Weighted cluster bounds for the attractive Hubbard model on a chain with triangles, four-rings and four sites per cell at n = 1

Spin-½ electrons move on an infinite one-dimensional lattice with sites A, B, C and D in each cell. Each cell's bonds, with the far end's cell offset in brackets, are of five types:
  α: A–D
  β: B–C
  γ: C–D, C–D(1)
  δ: B–B(1)
  ζ: C–C(1)
Coordination numbers are 1 for A, 3 for B and D, and 5 for C.

  H = −Σ_bonds t T_ij + Σ_sites U d_i,

with T_ij = Σ_σ (c†_iσ c_jσ + h.c.), n_i = n_i↑ + n_i↓ and d_i = n_i↑ n_i↓. Here t = 1 and U = −4. There is n = 1 electron per site, and e is the ground-state energy per site. How well do clusters of 2 to 8 sites, and stars, bound e from below?

Bounds are rounded outwards (lower ones down, upper ones up), and levels are rounded down unless marked “about”. Unless stated otherwise, gaps and percentages come from the printed numbers.

Single bonds. Sharing each site's terms equally among its bonds writes H − μ Σ n_i, with μ = −2, as a sum of two-site operators h.
  α, 1 per cell (1 = A, 2 = D): h = −T_12 − 4 d_1 − (4/3) d_2 + 2 n_1 + (2/3) n_2. With N = 0 to 4 electrons the lowest levels are 0, 4/3 − (1/3)√13 ≥ 0.1314, 4/3 − (2/3)√13 ≥ −1.0704, 4/3 − (1/3)√13 ≥ 0.1314 and 0.
  β, 1 per cell (1 = B, 2 = C): h = −T_12 − (4/3) d_1 − 0.8 d_2 + (2/3) n_1 + 0.4 n_2. The levels are 0, 8/15 − (1/15)√229 ≥ −0.4756, 8/15 − (2/15)√241 ≥ −1.5366, 8/15 − (1/15)√229 ≥ −0.4756 and 0.
  γ, 2 per cell (1 = C, 2 = D): h = −T_12 − 0.8 d_1 − (4/3) d_2 + 0.4 n_1 + (2/3) n_2. The levels are 0, 8/15 − (1/15)√229 ≥ −0.4756, 8/15 − (2/15)√241 ≥ −1.5366, 8/15 − (1/15)√229 ≥ −0.4756 and 0.
  δ, 1 per cell (1 = B, 2 = B): h = −T_12 − (4/3)(d_1 + d_2) + (2/3)(n_1 + n_2). The levels are 0, −1/3, 2/3 − (2/3)√10 ≥ −1.4416, −1/3 and 0.
  ζ, 1 per cell (1 = C, 2 = C): h = −T_12 − 0.8(d_1 + d_2) + 0.4(n_1 + n_2). The levels are 0, −0.6, 0.4 − 0.4√26 ≥ −1.6397, −0.6 and 0.
A cell has ⟨Σ n_i⟩ = 4, so e ≥ [−1.0704 − 1.5366 + 2 × (−1.5366) − 1.4416 − 1.6397 − 2 × 4]/4 ≥ −4.1904.

Stars. Give each site its own terms, with μ = −2, and half of each of its bonds. Its neighbours then enter through a single orbital 2, with hopping ½√(Σt²).
  A: Σt² = 1², so h = −0.5 T_12 − 4 d_1 + 2 n_1, with lowest level 1 − √2 ≥ −0.4143 at N = 2.
  B: Σt² = 3 × 1², so h = −√0.75 T_12 − 4 d_1 + 2 n_1, with lowest level −1 at N = 2.
  C: Σt² = 5 × 1², so h = −√1.25 T_12 − 4 d_1 + 2 n_1, with lowest level 1 − √6 ≥ −1.4495 at N = 2.
  D: Σt² = 3 × 1², so h = −√0.75 T_12 − 4 d_1 + 2 n_1, with lowest level −1 at N = 2.
So e ≥ [−0.4143 − 1.0000 − 1.4495 − 1.0000 − 2 × 4]/4 ≥ −2.9660.

Upper bounds come from trial states. Uncorrelated sites, filled at random so as to minimize just the on-site terms, have energy −2. A BCS state (on-site pair amplitudes up to 0.42) gives e ≤ −2.6423. Matrix-product states of bond dimension 16, 40 and 100 give e ≤ −2.6285, −2.7004 and −2.7189. A gap is the distance from a lower bound to −2.7189, relative to the energy −2 + 2.7189 = 0.7189 gained over the uncorrelated sites.

Anderson's clusters. Averaging a ground state over the lattice's symmetries keeps its energy and gives equivalent terms equal means. So if a cluster operator h has the same total coefficient, for each type of term, as one cell of H − μ Σ n_i, then 4e − 4μ = ⟨h⟩, which is at least the lowest level λ of h over all sectors of particle number and Sᶻ. Each bound has its own best μ, and a cluster's means refer to a mixture of the lowest states of h with the right density. Several clusters (I, II, …) may share h, and then their λ add. In equal sharing, each of them counts once for every symmetric copy that it has per cell. The table gives the lower bound on e when each total is shared equally, and when the shares are optimized. Sites are named by position, so B1 is site B of cell 1.
row | sites | shape | bonds | largest sector | equal weights | optimized | gap | seconds
(a) | C0 C1 D1; B0 C0 B1; A0 C0 D0 | triangle; path; path | 2γ 1ζ; 1β 1δ; 1α 1γ | 9 | −3.4433 | −3.2929 | 80% | 0.2
(b) | C0 A1 C1 D1; B0 C0 B1 C1 | triangle, one dangling site; 4-ring | 1α 2γ 1ζ; 2β 1δ 1ζ | 36 | −3.1147 | −3.0835 | 51% | 0.1
(c) | C0 A1 C1 D1; B0 B1 C1 B2 | triangle, one dangling site; star | 1α 2γ 1ζ; 1β 2δ | 36 | −3.2350 | −3.1456 | 59% | 0.2
(d) | B0 C0 B1 C1 D1; B0 C0 A1 C1 D1 | triangle, 4-ring; triangle, two dangling sites | 2β 2γ 1δ 1ζ; 1α 1β 2γ 1ζ | 100 | −3.2075 | −3.0712 | 49% | 0.5
(e) | B0 C0 A1 C1 D1; B0 C0 B1 C1 B2 | triangle, two dangling sites; 4-ring, one dangling site | 1α 1β 2γ 1ζ; 2β 2δ 1ζ | 100 | −3.0797 | −3.0016 | 39% | 0.6
(f) | B0 C0 A1 B1 C1 D1 | triangle, 4-ring, one dangling site | 1α 2β 2γ 1δ 1ζ | 400 | −3.0559 | −3.0559 | 47% | 0.2
(g) | B0 C0 D0 A1 B1 C1 D1 | triangle, 4-ring, two dangling sites | 1α 2β 3γ 1δ 1ζ | 1225 | −3.0463 | −3.0022 | 39% | 2
(h) | B0 C0 A1 B1 C1 D1 B2 | triangle, 4-ring, two dangling sites | 1α 2β 2γ 2δ 1ζ | 1225 | −2.9746 | −2.9502 | 32% | 2
(i) | B0 B1 C1 A2 B2 C2 D2 B3 | triangle, 4-ring, three dangling sites | 1α 2β 2γ 3δ 1ζ | 4900 | −2.9821 | −2.9376 | 30% | 10
With equal weights (d) and (i) each lose to some smaller cluster. Optimized, (h) with 7 sites beats every equal-weight row.

Number the sites as listed, from 1. Row (a) has bonds γ 13 23, ζ 12 in I, β 12, δ 13 in II and α 13, γ 23 in III. Its optimized weights, at μ = −1.77, round to
  h on I = −1.28(T_13 + T_23)/2 − T_12 − 4.24(d_1 + d_2)/2 − 1.04 d_3 + 1.45(n_1 + n_2)/2 + 0.09 n_3.
  h on II = −T_12 − T_13 − 4.04 d_1 + 0.04 d_3 − 0.09 d_2 + 1.96 n_1 − 0.19 n_3 + 0.22 n_2.
  h on III = −T_13 − 0.72 T_23 − 4 d_1 + 0.33 d_2 − 2.96 d_3 + 1.77 n_1 + 0.1 n_2 + 1.68 n_3.
With 0, 1, 2, … electrons the lowest levels are about 0.00, −1.02, −2.773, −2.41, −2.773, −1.81, −2.20 on I; 0.00, −0.77, −2.068, −2.059, −2.062, −0.84, −0.11 on II; 0.00, −0.26, −1.253, −1.254, −1.251, −0.27, 0.47 on III. The proved minima give e ≥ [−2.7735 − 2.0683 − 1.2544 − 1.77 × 4]/4 ≥ −3.2941. A separate certificate, not shown, has less rounded coefficients, and its own minima over all particle numbers give −3.2929.

Row (b) has bonds α 24, γ 14 34, ζ 13 in I and β 12 34, δ 13, ζ 24 in II. Its optimized weights, at μ = −2.11, round to
  h on I = −T_24 − 2(T_14 + T_34)/2 − 0.73 T_13 − 4 d_2 − 3.92(d_1 + d_3)/2 − 4 d_4 + 2.11 n_2 + 1.99(n_1 + n_3)/2 + 2.11 n_4.
  h on II = −(T_12 + T_34)/2 − T_13 − 0.27 T_24 − 4(d_1 + d_3)/2 − 0.08(d_2 + d_4)/2 + 2.11(n_1 + n_3)/2 + 0.12(n_2 + n_4)/2.
The levels are about 0.00, −0.59, −2.301, −1.40, −2.295, −1.24, −1.31, 0.59, 0.50 on I; 0.00, −0.59, −1.601, −1.551, −1.597, −1.47, −1.43, −0.31, 0.38 on II. The proved minima give e ≥ [−2.3009 − 1.6011 − 2.11 × 4]/4 = −3.0855. A separate certificate with less rounded coefficients gives −3.0835.

Row (d) has bonds β 12 34, γ 25 45, δ 13, ζ 24 in I and α 35, β 12, γ 25 45, ζ 24 in II. Its optimized weights, at μ = −2.1, round to
  h on I = −0.9(T_12 + T_34)/2 − 0.18(T_25 + T_45)/2 − T_13 − 0.47 T_24 − 4(d_1 + d_3)/2 − 1.5(d_2 + d_4)/2 + 0.03 d_5 + 2.1(n_1 + n_3)/2 + 0.85(n_2 + n_4)/2 − 0.07 n_5.
  h on II = −T_35 − 0.1 T_12 − 0.94 T_25 − 0.88 T_45 − 0.53 T_24 − 4 d_3 − 1.4 d_2 − 1.1 d_4 − 4.03 d_5 + 2.1 n_3 + 0.71 n_2 + 0.54 n_4 + 2.17 n_5.
The levels are about 0.00, −0.47, −1.50, −1.63, −1.818, −1.818, −1.818, −1.41, −1.41, −0.26, 0.29 on I; 0.00, −0.60, −2.049, −2.055, −2.066, −2.065, −2.069, −1.40, −1.32, 0.43, 0.51 on II. The proved minima give e ≥ [−1.8185 − 2.0688 − 2.1 × 4]/4 ≥ −3.0719. A separate certificate with less rounded coefficients gives −3.0712.

Row (h) has bonds α 36, β 12 45, γ 26 56, δ 14 47, ζ 25. In its certificate, at μ = −2.08, h is the sum over rows of the coefficient times the average of the operators.
operators | equal share | mean at equal shares (uncertified) | optimized coefficient, rounded
T_ij on β bonds, total −1:
  T_12 | 1/2 | 0.40 | −0.43
  T_45 | 1/2 | 0.34 | −0.57
T_ij on γ bonds, total −2:
  T_26 | 1/2 | 0.97 | −1.03
  T_56 | 1/2 | 0.96 | −0.97
T_ij on δ bonds, total −1:
  T_14 | 1/2 | 0.88 | −0.6
  T_47 | 1/2 | 1.42 | −0.4
d_i on B, total −4:
  d_1 | 1/3 | 0.30 | −0.68
  d_4 | 1/3 | 0.40 | −3.43
  d_7 | 1/3 | 0.31 | 0.11
d_i on C, total −4:
  d_2 | 1/2 | 0.25 | −2.12
  d_5 | 1/2 | 0.22 | −1.88
n_i on B, total 2.08:
  n_1 | 1/3 | 0.76 | 0.36
  n_4 | 1/3 | 1.09 | 1.77
  n_7 | 1/3 | 0.83 | −0.05
n_i on C, total 2.08:
  n_2 | 1/2 | 0.83 | 1.12
  n_5 | 1/2 | 0.76 | 0.96
The terms that leave no choice add −T_36 − T_25 − 4 d_3 − 4 d_6 + 2.08 n_3 + 2.08 n_6.
The levels are about 0.00, −0.92, −2.74, −2.92, −3.38, −3.40, −3.481, −3.465, −3.480, −3.09, −2.90, −1.63, −1.19, 0.17, 0.64. The proved minimum gives e ≥ [−3.4812 − 2.08 × 4]/4 = −2.9503. A separate certificate with less rounded coefficients gives −2.9502. Equal weights let ⟨T_47⟩ exceed ⟨T_14⟩ by 0.54, and the optimum brings both to about 1.15.

Reweighting (h) gains 0.0244, or 10% of its gap at equal weights. By the unrounded bounds of separate runs, reweighting only T_ij gives 17% of that gain, only n_i gives 3% and only d_i gives 2%. Reweighting all but T_ij gives 69%, all but n_i gives 21% and all but d_i gives 24%.

The gap 0.2313 of (h) splits among the terms of H by the difference of their uncertified means:
term | coefficient per site | mean in the bound | in the best trial state | part of the gap
T_ij on α bonds | −0.25 | 0.922 | 1.134 | −0.053
T_ij on β bonds | −0.25 | 0.289 | 0.569 | −0.070
T_ij on γ bonds | −0.5 | 0.977 | 0.718 | 0.130
T_ij on δ bonds | −0.25 | 1.147 | 0.836 | 0.078
T_ij on ζ bonds | −0.25 | 1.399 | 0.682 | 0.179
d_i on A | −1 | 0.748 | 0.552 | 0.196
d_i on B | −1 | 0.353 | 0.402 | −0.049
d_i on C | −1 | 0.227 | 0.285 | −0.058
d_i on D | −1 | 0.194 | 0.316 | −0.122

Result: −2.9376 ≤ e ≤ −2.7189, a gap of 30%. The lower bound comes from row (i), by a separate certificate that is not shown. The best mean-field energy found, −2.6423, is too high by 0.0766 to 0.2953.